The dipole moment μ_z of sextet MnH⁺ from density matrices under an energy cap

MnH⁺ has a bond of 1.61 Å, with z pointing from Mn to H. Ĥ is the Coulomb Hamiltonian of 7 electrons (18 more are frozen) in 7 orbitals: 6σ² 1δ² 3π² 7σ¹ of Hartree–Fock (ROHF) in def2-TZVP, and the virtual combination closest to the MINAO space. Its rounded integrals define a finite-basis problem, not the continuum one. Energies are in mEh, with totals counted from E(ROHF) = −1150.145 Eh. The spin-averaged Fock levels are 6σ −646 (68% on H), 1δ −431 (100% on Mn), 3π −427 (100% on Mn), 7σ −414 (98% on Mn) and 8σ −143 (71% on Mn). Percentages are uncertified weights of orbitals on atoms and, below, of vectors in excitations i → a of the ROHF determinant (only the largest are listed).

ψ is the lowest of 18 ⁶A₁ states (in C₂v), and A is the dipole moment μ_z, Σqz over all charges q, about the centre of nuclear charge (in D). Operators are projected on these states. Enclose ⟨A⟩ in ψ by semidefinite programs over the 215 elements of the spin-averaged one- and two-electron density matrices, given the electron number N, the spin S and an upper bound U on the energy. Only the mean of S² is imposed, which is weaker than working in the state of largest S_z. Bounds are rounded outwards. Widths are taken from the printed bounds; other table entries, intermediate steps and diagnostics use unrounded values.

The one-electron matrix of A has the rounded eigenvalues −6.89, 0.24, 0.31 (×2), 0.32 (×2), 1.54, and the frozen electrons add 5.55. Filling the unrounded ones from either end with 6 up spins and 1 down spin gives A₋ = −6.8 ≤ A ≤ A₊ = 10.2. Shell by shell, ROHF gives 5.549 (frozen electrons) − 2×5.508 (6σ) + 2×0.308 (1δ) + 2×0.323 (3π) + 0.189 (7σ) ≈ −4.02. Every state has ⟨O†O⟩ ≥ 0 for O ~ aa (D), a†a† (Q) and a†a (G), and ⟨O†O + OO†⟩ ≥ 0 for aaa (T1) and a†aa (T2). For O ~ a†a that keep its spin and spatial symmetry, the eigenstate ψ also obeys 6 Brillouin equations ⟨[Ĥ, O]⟩ = 0 (B) and, being the lowest, stability, ⟨[O†, [Ĥ, O]]⟩ ≥ 0 (St). So ⟨A⟩ lies between the extremes of A over all density matrices that pass these tests and have ⟨Ĥ⟩ ≤ U; no gap is needed. With U = −14.38, from full CI, verified dual solutions give these intervals, whose widths are in units of 0.707, the distance from ROHF's −4.018 to the uncertified true −3.311:
conditions | largest block | seconds | energy ≥ | ⟨A⟩ | width
D and occupations ≤ 2 | 13 | 0.14 | −1220 | [−6.9, 9.8] | 24
DQ | 13 | 0.14 | −470 | [−6.8, 6.2] | 18
DQG | 19 | 0.33 | −16.6 | [−4.0, −2.4] | 2.3
DQG + B | 19 | 0.36 | −16.6 | [−3.59, −2.70] | 1.3
DQG + T1 + T2 | 106 | 4.3 | −14.419 | [−3.41, −3.21] | 0.28
DQG + T1 + T2 + B | 106 | 4.5 | −14.419 | [−3.37, −3.25] | 0.17

B removes 44% of the DQG width. It cannot raise the energy bound, since the relaxed set is closed under orbital rotations. T1 and T2 take the distance from that bound to U from 2.22 to 0.039, for which a square-root law predicts a width of 1.6×√(0.039/2.22) ≈ 0.21; it is 0.2. Keeping occupations between 0 and 2, DQG + B gives [−3.7, −2.4] without D, [−3.7, −2.2] without Q and [−5.1, 5.9] without G.

On states of this N and S, with the squares O†O sorted by O's spin, the DQG certificates read, with rounded multipliers, A + 4.0 ⪰ 0.159(U − Ĥ) + squares, whose mean in ψ includes 37% from triplet G, 23% from singlet Q and 23% from singlet D; and −2.4 − A ⪰ 0.176(U − Ĥ) + squares, whose mean in ψ includes 44% from triplet G, 27% from singlet D and 19% from singlet G. DQG's extreme one-electron density matrices (uncertified) differ most in:
element | of A | at the minimum | in ψ | at the maximum
6σ–8σ | 3 | −0.038 | 0.053 | 0.128
8σ | 0.2 | 0.044 | 0.060 | 0.116
6σ | −5.51 | 1.954 | 1.942 | 1.883
7σ–8σ | 0.09 | 0.038 | 0.046 | 0.088
The minimum has |⟨[Ĥ, O]⟩| = 70 for the rotation of 6σ into 8σ, and a violated doublet T2 condition, led by a†(3π) a(6σ) a(8σ). The maximum has |⟨[Ĥ, O]⟩| = 69 for the rotation of 6σ into 8σ, and a violated doublet T2 condition, led by a†(3π) a(6σ) a(8σ).

Looser caps give these intervals, beside the extremes over genuine states under the same cap:
cap U | all ⁶A₁ states (uncertified) | DQG | DQG + B | DQG + B + St
none | – | [−6.8, 10.2] | [−4.2, 9.1] | [−4.1, 5.2]
0 (ROHF) | [−5.0, −1.4] | [−5.1, −1.0] | [−4.1, −1.6] | [−4.1, −1.6]
−14.38 (full CI) | [−3.359, −3.264] | [−4.0, −2.4] | [−3.59, −2.70] | [−3.59, −2.70]

Under the ROHF cap, DQG + B gives a narrower interval than perfect knowledge of which density matrices belong to states would. With no cap, B and St leave 55% of DQG's interval, and B alone 78%. The ROHF value, −4.018, is first excluded by DQG, and DQG + T1 + T2 + B proves that correlation in this space raises ⟨A⟩ by 0.64 to 0.77 D. ⟨A⟩ is negative, as DQG is the first to prove.